C–H stretches of protonated oxirane with 3 quanta

In protonated oxirane (SMILES C1C[OH+]1), take 2 C–H bonds that share their C atom, namely those of one CH₂ group, and no other motion. With Δrᵢ a bond's extension and Morse parameters a = 1.9 Å⁻¹, let xᵢ = aᵢΔrᵢ ∈ ℝ, pᵢ = −i∂/∂xᵢ and yᵢ = 1 − exp(−xᵢ). Masses, angles and B3LYP/def2-SVP force constants, rounded, give in cm⁻¹

H = 65.5(p₁² + p₂²) − 4.63p₁p₂ + 39600y₁² + 39200y₂² − 90y₁y₂.

With eigenvalues E₀ ≤ E₁ ≤ … counted by multiplicity, enclose the cluster E₆ to E₉, in which the bonds share 3 quanta. All claims are about this model, not about experiment.

Bounds, including derived ones and the highest Ritz value, are rounded outwards (lower ones down, upper ones up), and the fraction paid for each cross term is rounded up. Percentages come from the printed numbers.

Uncoupled, the Morse levels are 3221.056(v + ½) − 65.5(v + ½)² for bond 1 and 3204.746(v + ½) − 65.5(v + ½)² for bond 2. In products of those states the cluster's diagonal energies are 12057.1 for |30⟩; 12302.4 for |21⟩; 12286.1 for |12⟩; 12008.1 for |03⟩. Moving one quantum gives elements such as ⟨30|H|21⟩ = −89.1 and ⟨21|H|12⟩ = −103.0; for harmonic bonds 1 and 2 with a single quantum it would be −2.315·24.53 − 45/24.53 = −58.6, where 24.53 is the geometric mean of √(39600/65.5) and √(39200/65.5). The eigenvalues of this block are the usual local-mode estimate, and are not bounds.

To count levels, pay for each cross term out of its two squares (2|ab| ≤ a² + b²). That leaves 0.964 of the pᵢ² terms and 0.998 of the yᵢ² terms, so H is at least a sum of Morse oscillators with levels 3159.381(v + ½) − 63.142(v + ½)² for bond 1 and 3143.384(v + ½) − 63.142(v + ½)² for bond 2. It gives E₆ ≥ 11792.2, which is 182 too low. But it has just 10 states with at most 3 quanta, and the lowest of the others, |04⟩, proves E₁₀ ≥ 14430.5.

That is 2013 above the highest Ritz value in those 10 products, 12417.64, so Temple's inequality, with that Ritz vector's variance, gives E₉ ≥ 12410.40. For the other levels it would divide by spacings inside the cluster. Lehmann's method needs only the outer gap: if (H − λ)(H − 14430.5) is negative on a j-dimensional space, then E_(10−j) > λ. The table gives the distance between Lehmann's and Ritz's bounds before rounding (but with their floating-point margins), for three levels and for the widest in the cluster, which is also given relative to the cluster's spread of 440.

quanta in the basis | functions | E₀ | E₆ | E₉ | widest | widest/spread | time
≤ 3 | 10 | 0.0015 | 4.7 | 7.2 | 7.8 | 1.8% | 20 ms
≤ 5 | 21 | 1.3×10⁻⁵ | 0.87 | 0.39 | 1.0 | 0.23% | 20 ms
≤ 7 | 36 | 4.1×10⁻⁷ | 0.016 | 0.0085 | 0.016 | 0.0036% | 30 ms
≤ 9 | 55 | 1.7×10⁻⁷ | 0.00046 | 0.00028 | 0.00048 | 0.00011% | 40 ms

The best enclosures are 3179.65648 ≤ E₀ ≤ 3179.65649 and the following. The last column is the Ritz state's weight on products with all quanta in one bond, uncertified.

level | enclosure | block's eigenvalue | which is | weight
E₆ | [11974.5089, 11974.5095] | 11976.19 | too high | 0.87
E₇ | [12025.1322, 12025.1327] | 12026.92 | too high | 0.90
E₈ | [12231.6546, 12231.6552] | 12233.87 | too high | 0.18
E₉ | [12414.9429, 12414.9432] | 12416.79 | too high | 0.05

The same calculation encloses the lower clusters. The lowest 2 levels of a cluster span [111.32, 111.33] with 1 quantum, [69.229, 69.230] with 2 and [50.622, 50.624] with 3. So for these C–H bonds the span provably shrinks from 1 to 3 quanta.

Gaps and ratios use the printed bounds unless stated. Intermediate decimals and uncertified values are each rounded from full precision.